Glauber dynamics of the Ising antiferromagnet on the square–octagon lattice

Every site of the square–octagon lattice (each site has 2 square bonds and 1 linking bond) has a spin + or −. A configuration's weight has a factor 2/3 per bond with equal spins. At rate 1 each site is redrawn given the rest. Bound the generator's least nonzero decay rate Δ, for all large periodic systems whose sides are multiples of 6 cells.

All bounds and ranges are rounded outwards (lower limits down, upper ones up). The percentage width comes from the printed bounds.

Dobrushin's bound. A one-site difference between two coupled copies heals at rate 1. It spreads to a neighbour no faster than its influence, the total variation by which it changes that neighbour's law. So Δ ≥ 1 − Σ influence. Throughout, outside neighbours are treated as independent, even if shared or adjacent, which only adds cases. A site's law, as one neighbour (the partner) changes, with one row for each value of its odds:
other neighbours | odds +:− without the partner | P(+) if the partner is +, − | influence
square bond:
square +, linking + | 4:9 | 8/35, 2/5 | 6/35
square +, linking − | 1:1 | 2/5, 3/5 | 1/5
square −, linking − | 9:4 | 3/5, 27/35 | 6/35
linking bond:
square ++ | 4:9 | 8/35, 2/5 | 6/35
square +− | 1:1 | 2/5, 3/5 | 1/5
square −− | 9:4 | 3/5, 27/35 | 6/35
Here 1 − (2·1/5 + 1·1/5) gives Δ ≥ 2/5.

Pairs. Minus the generator is a sum H of projectors hₓ = 1 − (conditional average over site x), which commute unless adjacent, so H² ≥ H + Σ{h,h′} over bonds. Also {h,h′} ≥ −c(h + h′), with c the two sites' maximal correlation given the rest. The largest distinct values:
bond | their odds without each other | joint weights | c²
square | 1:1, 1:1 | [[2,3], [3,2]] | 5²/(5·5·5·5) = 1/25
linking | 1:1, 1:1 | [[2,3], [3,2]] | 5²/(5·5·5·5) = 1/25
So the largest c on each bond equals the largest influence, and this gains nothing on Dobrushin.

The coefficient of h may depend on the other sites, which h leaves alone. An exact check shows {h,h′} + ah + a′h′ ≥ 0 with these a, listed by the site's odds without its partner, for partner +, −:
square bond: 4:9 → 0.19, 0.17; 9:4 → 0.17, 0.19; 1:1 → 0.21, 0.21
linking bond: 4:9 → 0.19, 0.17; 9:4 → 0.17, 0.19; 1:1 → 0.21, 0.21
Over its bonds, a site's a add up to 2·0.19 + 0.19 = 0.57 amid square ++, linking +; 0.17 + 0.21 + 0.21 = 0.59 amid square +−, linking +; 2·0.21 + 0.17 = 0.59 amid square ++, linking −; 0.17 + 0.21 + 0.21 = 0.59 amid square +−, linking −; 2·0.21 + 0.17 = 0.59 amid square −−, linking +; 2·0.19 + 0.19 = 0.57 amid square −−, linking −. The largest possible sum is 0.59, so Δ ≥ 0.41.

Clusters. A semidefinite program shares the products in H² among the bonds and the connected sets of k sites, so that each set's Σb{h,h′} + Σah is ≥ 0 for every boundary. Then Δ ≥ 1 − Σa, summed over the sets that contain a site.
k | shapes | boundary cases | Δ ≥ (each a constant) | Δ ≥ (each a depends on the neighbours) | unknowns in the latter | seconds
2 | 2 | 12 | 0.399 | 0.435 | 12 | 0.01
3 | 2 | 42 | 0.422 | 0.4407 | 49 | 0.04
4 | 5 | 114 | 0.4373 | 0.4426 | 112 | 0.5
5 | 6 | 306 | 0.4400 | 0.4435 | 240 | 12
Without the positive products of non-neighbours, k = 5 gives 0.4418.

Upper bound. Δ ≤ ⟨H²⟩/⟨H⟩ for any test function. Take Σεₓuₓ, with u = 1, −1 on +, − and ε alternating in sign. With dₓ = hₓuₓ, the ratio is 1 + 2Σ_bonds Re(ε*ε′)⟨dd′⟩/Σ_sites |ε|²⟨d²⟩. Each average lies between its extremes over all boundary conditions of a surrounding patch:
patch | ⟨d²⟩ | ⟨dd′⟩ square | ⟨dd′⟩ linking | Δ ≤
6 sites (0.01 s) | 0.874 to 0.894 | 0.16 to 0.167 | 0.159 to 0.169 | 0.465
10 sites (0.02 s) | 0.883 to 0.887 | 0.163 to 0.165 | 0.162 to 0.165 | 0.4499
14 sites (0.03 s) | 0.884 to 0.887 | 0.1637 to 0.1643 | 0.1632 to 0.1637 | 0.4469
20 sites (0.6 s) | 0.8857 to 0.8861 | 0.1639 to 0.1642 | 0.1634 to 0.1636 | 0.4457
Per cell, the last is 1 + (−8·0.1639 − 4·0.1634)/(4·0.8861). So 0.4435 ≤ Δ ≤ 0.4457, a width of 0.49% of the upper bound.